Bounds on the magnetization curve of the spin-1 Heisenberg antiferromagnet on the pendant-spin triakis triangular lattice, J = (3/4, 2/3, 1, 3/4)

Spins 1 sit on the infinite triakis triangular lattice with one extra site hanging from every site. Its 2D cell has six sites (A, B1, B2, C, D1, D2), and A(1,0) is A shifted by (1,0) cells. Each cell's twelve bonds form four symmetry classes:
class 1, J₁ = 3/4: A–A(1,0), A–A(0,1), A–A(1,−1) (making a connected net)
class 2, J₂ = 2/3: A–B1, A–B1(−1,0), A–B1(0,−1), A–B2, A–B2(1,0), A–B2(0,1) (making a connected net)
class 3, J₃ = 1: A–C (to the pendant sites, making dimers)
class 4, J₄ = 3/4: B1–D1, B2–D2 (to the pendant sites, making dimers)
H = Σ J Sᵢ·Sⱼ − h Σ Sᶻᵢ counts each bond once, with ħ = 1. Bound the ground-state energy per site e at every h ≥ 0, and the field h* at which all spins become polarized.

Decimal bounds and ranges are rounded outwards (lower ends down, upper ends up), the cone's coefficient of sin²θ up and its highest h down. Gaps and the trial energy's size come from the rounded bounds.

Let c₁, c₂, c₃, c₄ be the mean of ⟨S·S⟩ over each class, and m that of ⟨Sᶻ⟩, which by site letter is m = (1/6)m(A) + (1/3)m(B) + (1/6)m(C) + (1/3)m(D). Then e = (3/8)c₁ + (2/3)c₂ + (1/6)c₃ + (1/4)c₄ − hm. A piece with total spin T has Tᶻ ≤ T, so any rising line under its levels, plotted against T, is an operator inequality in Tᶻ. Averaged over the piece's symmetry copies, it holds for these means in any state. S₁, S₂, … are a piece's spins as listed, and a sum of spins shares its letter with its quantum number.

The bond A–A(1,0) has levels −2, −1, 1 at T = 0, 1, 2, so c₁ ≥ max[−2, 2m(A) − 2, 4m(A) − 3].
The bond A–B1 likewise gives c₂ ≥ max[−2, m(A) + m(B) − 2, 2m(A) + 2m(B) − 3].
The bond A–C likewise gives c₃ ≥ max[−2, m(A) + m(C) − 2, 2m(A) + 2m(C) − 3].
The bond B1–D1 likewise gives c₄ ≥ max[−2, m(B) + m(D) − 2, 2m(B) + 2m(D) − 3].
(a) On the tetrahedron {A, B1, A(1,0), A(0,1)}, T = S₁+S₂+S₃+S₄ gives S₁·S₂ + S₁·S₃ + S₁·S₄ + S₂·S₃ + S₂·S₄ + S₃·S₄ = (1/2)T(T+1) − 4. Its lowest level for each T is −4, −3, −1, 2, 6 at T = 0, 1, 2, 3, 4, and Tᶻ averages to 3m(A) + m(B). So
  3c₁ + 3c₂ ≥ max[−4, 3m(A) + m(B) − 4, 6m(A) + 2m(B) − 5, 9m(A) + 3m(B) − 7, 12m(A) + 4m(B) − 10].
(b) On the three-arm star {A, B1, B2, C}, K = S₂+S₃+S₄ and T = S₁+K give S₁·K = (1/2)T(T+1) − (1/2)K(K+1) − 1. Its lowest level for each T is −2, −3, −4, −1, 3 at T = 0, 1, 2, 3, 4, and Tᶻ averages to m(A) + 2m(B) + m(C). So
  2c₂ + c₃ ≥ max[−4, 3m(A) + 6m(B) + 3m(C) − 10, 4m(A) + 8m(B) + 4m(C) − 13].
(c) On the tetrahedron {B1, A, A(1,0), A(0,1)}, K = S₂+S₃+S₄ and T = S₁+K give 2S₁·K + S₂·S₃ + S₂·S₄ + S₃·S₄ = T(T+1) − (1/2)K(K+1) − 5. Its lowest level for each T is −6, −6, −5, 1, 9 at T = 0, 1, 2, 3, 4, and Tᶻ averages to 3m(A) + m(B). So
  3c₁ + 6c₂ ≥ max[−6, 3m(A) + m(B) − 7, 18m(A) + 6m(B) − 17, 24m(A) + 8m(B) − 23].

Minimizing e under these, with c₁ ≤ 1, c₂ ≤ 1, c₃ ≤ 1, c₄ ≤ 1, |m(A)| ≤ 1, |m(B)| ≤ 1, |m(C)| ≤ 1 and |m(D)| ≤ 1, gives a broken line:
h | optimal c₁, c₂, c₃, c₄ | optimal m(A), m(B), m(C), m(D) | e ≥
0 to 3/4 | −2/3, −2/3, −2, −2 | −1/3, 1, 1/3, −1 | −55/36
3/4 to 1 | −2/3, −2/3, −2, −1 | 0, 0, 0, 1 | −23/18 − (1/3)h
1 to 19/12 | −2/3, −2/3, −1, −1 | 0, 0, 1, 1 | −10/9 − (1/2)h
19/12 to 2 | −1/5, −9/10, −1, 2/5 | 0, 7/10, 1, 1 | −89/120 − (11/15)h
2 to 22/5 | −2/3, −2/3, −31/24, 3/4 | −7/24, 7/8, 1, 1 | −13/18 − (107/144)h
22/5 to 5 | −1, −1/3, −4/3, 1 | −1/3, 1, 1, 1 | −41/72 − (7/9)h
5 to 33/4 | −1, 0, −1, 1 | 0, 1, 1, 1 | −7/24 − (5/6)h
33/4 to 21/2 | −2/3, 1/3, −1/3, 1 | 1/3, 1, 1, 1 | 1/6 − (8/9)h
21/2 to 51/4 | 0, 2/3, 1/3, 1 | 2/3, 1, 1, 1 | 3/4 − (17/18)h
above 51/4 | 1, 1, 1, 1 | 1, 1, 1, 1 | 35/24 − h
As e is concave in h, and its slope is at least −1, only the corners need proof, each by a positive combination of the inequalities. For example:
  h = 0: e = (1/6)c₃ + (1/4)c₄ + (1/12)(c₁ + c₂) + (7/24)(c₁ + 2c₂) ≥ −1/3 − 1/2 − 1/9 − 7/12 = −55/36
  h = 22/5: e = (11/40)(−m(C)) + (29/30)(−m(D)) + (1/48)(c₃ − m(A) − m(C)) + (1/4)(c₄ − 2m(B) − 2m(D)) + (1/10)(c₁ + c₂) + (11/120)(3c₁ + 3c₂ − 3m(A) − m(B)) + (7/48)(2c₂ + c₃ − 3m(A) − 6m(B) − 3m(C)) ≥ −11/40 − 29/30 − 1/24 − 3/4 − 2/15 − 11/30 − 35/24 = −479/120
  h = 51/4: e = (25/12)(−m(B)) + (3/2)(−m(C)) + (15/4)(−m(D)) + (1/48)(c₃ − 2m(A) − 2m(C)) + (1/4)(c₄ − 2m(B) − 2m(D)) + (1/8)(3c₁ + 3c₂ − 12m(A) − 4m(B)) + (7/48)(2c₂ + c₃ − 4m(A) − 8m(B) − 4m(C)) ≥ −25/12 − 3/2 − 15/4 − 1/16 − 3/4 − 5/4 − 91/48 = −271/24

Trial states give upper bounds. In the cone state the spins have azimuth 0° at A, 150° at B1, 210° at B2, 180° at C, 330° at D1, 30° at D2, advancing by 0° and 240° per cell along the axes, and one polar angle θ. So e ≤ −0.8015 sin²θ + (35/24) cos²θ − h cos θ, which is least at cos θ ≈ 0.2213 h, up to 1.
State 1 has A down and the rest up: c₁ = 1, c₂ = −1, c₃ = −1, c₄ = 1 and m = 2/3, so e ≤ −5/24 − (2/3)h.
State 2 has each class-3 bond at its lowest level with T = Tᶻ = 1, and the other spins up: c₁ = 1/4, c₂ = 1/2, c₃ = −1, c₄ = 1 and m = 5/6, so e ≤ 49/96 − (5/6)h.
State 3 has all spins up: c₁ = 1, c₂ = 1, c₃ = 1, c₄ = 1 and m = 1, so e ≤ 35/24 − h.

The pieces are added one at a time below. Gaps are relative to 0.801, the size of the trial energy at h = 0. The last column is what the inequalities allow once e is at most the trial energy, before that is rounded.
h | e ≥ from bonds | with (a) | with (b) | with (c) | e ≤ | gap | m over its saturated value
0 | −2.917 | −1.917 | −1.625 | −1.528 | −0.801 (cone) | 91% | ≤ 0.70
2 | −3.500 | −2.500 | −2.392 | −2.209 | −1.541 (state 1) | 83% | 0.01 to 0.90
4 | −4.834 | −3.973 | −3.725 | −3.695 | −2.875 (state 1) | 102% | 0.42 to 0.97
6 | −6.334 | −5.584 | −5.292 | −5.292 | −4.541 (state 3) | 94% | 0.59 to 1.00
8 | −8.000 | −7.250 | −6.959 | −6.959 | −6.541 (state 3) | 52% | 0.72 to 1.00
10 | −9.667 | −8.917 | −8.723 | −8.723 | −8.541 (state 3) | 23% | 0.81 to 1.00
12 | −11.334 | −10.695 | −10.584 | −10.584 | −10.541 (state 3) | 5.4% | 0.91 to 1.00

Above h = 51/4 the lower bound equals the polarized state's energy, so h* ≤ 51/4. The cone is lower than that state up to h = 4.519. Small tilts εu, with u = 9, −1, −1, −1, 0, 0 on A, B1, B2, C, D1, D2 and reversed with each step along the first axis, do better. As Σ(uᵢ − uⱼ)² is 648, 528, 100 and 2 by class, they change a cell's energy by ε²/2 times hΣSᵢuᵢ² − ΣJSᵢSⱼ(uᵢ − uⱼ)² = 84h − 1879/2, which is negative for h < 1879/168. So 11.184 ≤ h* ≤ 12.750.